N-representability conditions beyond T1 and T2: 7 electrons in 6 orbitals of the radical cation of cyclobutanone

C₄H₆O⁺, the radical cation of cyclobutanone (SMILES O=C1CCC1, with its heavy atoms numbered from the left). Its heavy atoms lie in the yz plane. Bond lengths in Å: O–C2 1.16; C2–C5 1.53. We keep 7 electrons in 6 localized ROHF/6-31G orbitals of the doublet, and freeze the other 30. Filled in the mean field: 1 = sp(O), 2 = σ(C2–C5), 3 = πx(O–C2). Half filled: 4 = py(O). Empty: 5 = πx*(O–C2), 6 = σ*(C2–C5).

H = Σ h_pq E_pq + ½ Σ (pq|rs)(E_pq E_rs − δ_qr E_ps), where E_pq = a_p†a_q + b_p†b_q, and a and b annihilate up and down electrons. Our bounds are for this finite model, defined by these rounded integrals, with h_pq = h_qp, (pq|rs) = (qp|rs) = (rs|pq) and all others zero. Repulsion integrals under 5 were replaced by their mean field. All energies are in millihartree.
h11 = −4520, h22 = −3404, h33 = −4091, h44 = −3795, h55 = −3126, h66 = −2218, h12 = 22, h14 = 14, h16 = −40, h24 = 431, h26 = −271, h35 = −459, h46 = −327
(11|11) = 911, (11|22) = 321, (11|33) = 661, (11|44) = 639, (11|55) = 440, (11|66) = 271, (22|22) = 627, (22|33) = 380, (22|44) = 386, (22|55) = 485, (22|66) = 582, (33|33) = 663, (33|44) = 568, (33|55) = 500, (33|66) = 328, (44|44) = 601, (44|55) = 440, (44|66) = 343, (55|55) = 569, (55|66) = 443, (66|66) = 613
(12|12) = 10, (13|13) = 83, (14|14) = 90, (15|15) = 36, (16|16) = 7, (23|23) = 11, (24|24) = 73, (25|25) = 34, (26|26) = 132, (34|34) = 25, (35|35) = 130, (36|36) = 6, (45|45) = 10, (46|46) = 42, (56|56) = 25
(11|16) = 20, (11|24) = −133, (11|26) = 25, (11|35) = 194, (11|46) = 99, (22|14) = −7, (22|16) = −8, (22|24) = 80, (22|26) = 60, (22|35) = −63, (22|46) = −7, (33|16) = 10, (33|24) = −92, (33|26) = 56, (33|35) = 130, (33|46) = 78, (44|16) = 10, (44|24) = −95, (44|26) = 26, (44|35) = 112, (44|46) = 72, (55|12) = −5, (55|24) = −6, (55|26) = 107, (55|35) = −34, (55|46) = 43, (66|16) = −8, (66|24) = 92, (66|35) = −69, (66|46) = −40
(12|14) = −27, (12|16) = −5, (12|26) = −5, (13|15) = 52, (14|16) = 21, (15|25) = −8, (15|56) = −5, (16|24) = −7, (16|35) = 7, (23|25) = −14, (23|34) = −9, (23|45) = −7, (23|56) = −14, (24|26) = −9, (24|35) = −63, (24|46) = −40, (25|34) = −5, (25|36) = −13, (25|56) = 27, (26|35) = −37, (26|46) = 49, (34|45) = 13, (35|46) = 28, (36|56) = −10, (45|56) = 5

We want a narrow window on the energy E of the lowest doublet. What should we reach for if even the three-index conditions T1 and T2 aren't enough? The variational 2-RDM (two-electron reduced density matrix) lower bound, or bootstrap, is a semidefinite program. Its unknowns are the one- and two-body moments (expectation values), and it minimizes ⟨H⟩ under conditions that the true state meets. The moments that it finds, the minimizer, need not be those of any state. They can be taken real, and averaged over spin rotations and the changes of orbitals' signs that leave H unchanged. For an open shell, averaging over rotations makes the program smaller but the bound weaker. We start with the sum rules ⟨N⟩ = 7, ⟨E_pq N⟩ = 7⟨E_pq⟩ and ⟨S²⟩ = ¾, and with ⟨O†O⟩ ≥ 0 for every O that removes two electrons (the P condition), adds two (Q) or moves one (G). Once we have added the three-index conditions, we set a target for the gap. At each step we try several further conditions, and keep the cheapest that meets the target, or else the cheapest that gains at least three quarters as much as the best.

For orbital 1, say, α1 = a1†a1, β1 = b1†b1, α1′ = 1 − α1, n1 = E11, m1 = 2 − n1, q1 = n1 − 1, S1 is its spin, and z1 and s1 project on zero and single occupation. A configuration lists the number of electrons in each orbital. The upper bound comes from a trial state, here the lowest doublet eigenvector, at −17429.703. Its main configurations, with their weights rounded down, are 222100 95.3%, 220120 1.2%, 211210 0.97%, 221110 0.63%, 202102 0.46%, 212200 0.41%. Numbers are computed in floating point unless they are called proved. Proved bounds are rounded outwards. Unproved energies and gains can be off by 1 in their last digit, as we round them so that they add up. Working uses the printed numbers, an expectation value given without working uses the unrounded moments, and a 0 may be a small number rounded.

P, Q and G give −17440.991, which leaves a gap of 11.288. We show a few of the moments, rounded, in units of 10⁻⁴. We mostly pick ones that differ a lot from the trial state's, or that a test below depends on.
moment | meaning | trial state | minimizer
n5 | electrons in πx*(O–C2) | 457 | 604
z2 | σ(C2–C5) empty | 54 | 115
m2n6 | holes in σ(C2–C5) times electrons in σ*(C2–C5) | 272 | 465
S2·S4 | spin correlation of σ(C2–C5) and py(O) | −27 | −64
S2·S5 | spin correlation of σ(C2–C5) and πx*(O–C2) | 10 | 42
S3·S4 | spin correlation of πx(O–C2) and py(O) | 17 | 77
E62² | a pair from σ(C2–C5) to σ*(C2–C5) | −1359 | −1773
Against the trial state, the minimizer changes the terms of H that move no electrons by +12.59. Among the others, it saves most on moving a pair from σ(C2–C5) to σ*(C2–C5) (−5.46), then two electrons from σ(C2–C5) and πx(O–C2) to py(O) and πx*(O–C2) (−4.20), then two electrons from σ(C2–C5) and πx(O–C2) to πx*(O–C2) and σ*(C2–C5) (−3.18).

Erdahl's T1 condition is ⟨O†O + OO†⟩ ≥ 0 for any sum O of products of three annihilators. The three-body terms cancel. T2 is like T1, but for products of a creator followed by two annihilators. The negative eigenvalues of the whole T1 matrix, over spin orbitals, add up to −1335 in those units, with most weight on products of the orbitals 256 (27%), 246 (10%), 345 (8%) and 344 (8%). Those of T2 add up to −5983, led by 3†26 (7%), 2†25 (6%), 2†23 (5%) and 5†26 (4%).

To find the numbered tests, we scan thousands of simple inequalities at the minimizer, and pick a few that it breaks, favouring short ones with a large estimated gain.

(1) The spin of πx*(O–C2) can couple to σ(C2–C5) only while that holds one electron, and S2·S5 is −¾ in a singlet and ¼ in a triplet. So S2·S5 ≤ ¼ s2.
⟨¼ s2 − S2·S5⟩ = ¼(126) − 42 = −10.5, which is impossible. The trial state gives 42.

(2) X = α4 + α6 − α2′ takes integer values, so X(X − 1) ≥ 0.
⟨½X(X − 1)⟩ = ⟨α2′ − α2′α4 − α2′α6 + α4α6⟩ = 178 − 136 − 119 + 59 = −18, which is impossible. The trial state gives 5.6.

T2′ extends T2 by letting each of its two squares add its own single annihilators, on any of the same orbitals, to O.
Adding all of T1, which costs 2695, leaves 4.019. Adding all of T2′ as well, which costs 30201, leaves 0.667.

Step 1. Together they give −17430.370, which leaves a gap of 0.667. We set a target of 0.03.
moment | meaning | trial state | minimizer
m3 | holes in πx(O–C2) | 440 | 466
S3·S4 | spin correlation of πx(O–C2) and py(O) | 17 | 31
S4·S5 | spin correlation of py(O) and πx*(O–C2) | −36 | −62
E53 | an electron from πx(O–C2) to πx*(O–C2) | −887 | −898
E53² | a pair from πx(O–C2) to πx*(O–C2) | −2216 | −2246
Against the trial state, the minimizer changes the terms of H that move no electrons by +1.69. Among the others, it saves most on moving an electron from πx(O–C2) to πx*(O–C2) (−0.56), then a pair from πx(O–C2) to πx*(O–C2) (−0.38), then an electron from σ(C2–C5) to py(O) (−0.28).

We can ask that a few orbitals have a positive reduced density matrix, with only the electron numbers and spins that the other orbitals can complete. Its higher moments are new unknowns, shared with any other condition on those orbitals. Three-positivity is ⟨O†O⟩ ≥ 0 for every O with terms of degree one and three, with the three-body moments as new unknowns.
A condition's cost is its number of Lagrange multipliers: one for an equation or inequality, and r(r + 1)/2 for each spin block with r rows, which makes 2034 for P, Q and G. Its least eigenvalue is that of its matrix at the current minimizer, in the moments' units, with a row for each distinct product of operators. Its gain is the rise in the bound when we add it and solve again. A density matrix has a row for each allowed state. Higher moments are chosen to make the least eigenvalue as large as possible, even where kept conditions share them.
To search for good orbitals for a type and size of condition, we find its least eigenvalue on up to 20 sets, and try those where it is lowest.
condition | cost | least eigenvalue | gain
density matrix of {3,4,5} | 104 | −0.49 | 0.027
density matrix of {1,3,4,5} | 846 | −0.19 | 0.098
density matrix of {2,3,4,5} | 846 | −0.27 | 0.052
density matrix of {3,4,5,6} | 846 | −0.27 | 0.052
density matrices of all triples | 2080 | −0.49 | 0.057
three-positivity on {3,4,5,6} | 5732 | −3.6 | 0.027
three-positivity on {1,3,4,5,6} | 21330 | −3.6 | 0.055
three-positivity on {2,3,4,5,6} | 21330 | −7.1 | 0.475
We keep three-positivity on {2,3,4,5,6}, and the gap falls to 0.192.

Step 2. The unit is now 10⁻⁵.
moment | meaning | trial state | minimizer
m1 | holes in sp(O) | 102 | 125
m1m2 | holes in sp(O) times holes in σ(C2–C5) | 22 | 58
m1q4 | holes in sp(O) times excess electrons in py(O) | 40 | 84
E42 | an electron from σ(C2–C5) to py(O) | −7626 | −7642
E53 | an electron from πx(O–C2) to πx*(O–C2) | −8872 | −8892

The Brillouin conditions are ⟨[H, E_pq]⟩ = 0, which holds in any eigenstate.
condition | cost | least eigenvalue | gain
Brillouin conditions | 15 | – | 0.005
density matrix of {1,4,5} | 104 | −0.32 | 0.007
density matrix of {1,2,4,5} | 846 | −0.14 | 0.027
density matrix of {1,3,4,5} | 846 | −0.18 | 0.022
density matrix of {1,4,5,6} | 846 | −0.16 | 0.014
three-positivity on {1,3,4,5} | 5732 | −3.1 | 0.009
three-positivity on {1,2,3,4,5} | 21330 | −3.8 | 0.034
three-positivity on {1,2,4,5,6} | 21330 | −6.3 | 0.053
We keep three-positivity on {1,2,4,5,6}, and the gap falls to 0.139.

Step 3.
moment | meaning | trial state | minimizer
m1 | holes in sp(O) | 102 | 118
n5 | electrons in πx*(O–C2) | 4571 | 4600
S1·S6 | spin correlation of sp(O) and σ*(C2–C5) | −7 | −13
E53 | an electron from πx(O–C2) to πx*(O–C2) | −8872 | −8886
E61E53 | electrons from sp(O) to σ*(C2–C5) and from πx(O–C2) to πx*(O–C2) | −1124 | −1669

condition | cost | least eigenvalue | gain
density matrix of {1,4,6} | 104 | 0.06 | 0.001
density matrix of {1,2,3,5} | 846 | 0 | 0.005
density matrix of {1,2,4,6} | 846 | 0.01 | 0.008
density matrix of {1,3,5,6} | 846 | 0 | 0.002
three-positivity on {1,3,5,6} | 5732 | 0.09 | 0.001
three-positivity on {1,2,3,4,5} | 21330 | −0.04 | 0.006
three-positivity on {1,2,3,5,6} | 21330 | −0.38 | 0.019
three-positivity on {1,3,4,5,6} | 21330 | −0.70 | 0.011
We keep three-positivity on {1,2,3,5,6}, and the gap falls to 0.120.

In one more step we solve with 7 conditions, but the one that we would keep narrows the gap by only 5%. We stop without it.

These three additions cost 63990, and fall short of the target. Leaving out each addition in turn would lose 0.495, 0.054 and 0.019. With our additions but without T2′, the gap would be 0.169. For the member of the multiplet with Sz = S, which S₊ annihilates, instead of the average over rotations, P, Q, G, T1 and T2′ alone would leave 0.066.

For the conditions that we kept, the Lagrange multipliers write H as a constant plus terms with nonnegative expectation values (a sum-of-squares certificate, too long to print). Rounding them and the trial state, checking in exact arithmetic and rounding the result outwards proves −17429.823 ≤ E ≤ −17429.702.
Evaluating the certificate in the trial state shows where the remaining gap is, rounded so as to add up: 0.001 in Q, 0.001 in all of T1, 0.028 in all of T2′, 0.068 in three-positivity on {2,3,4,5,6}, 0.011 in three-positivity on {1,2,4,5,6} and 0.011 in three-positivity on {1,2,3,5,6}. The other conditions have under 0.001 each.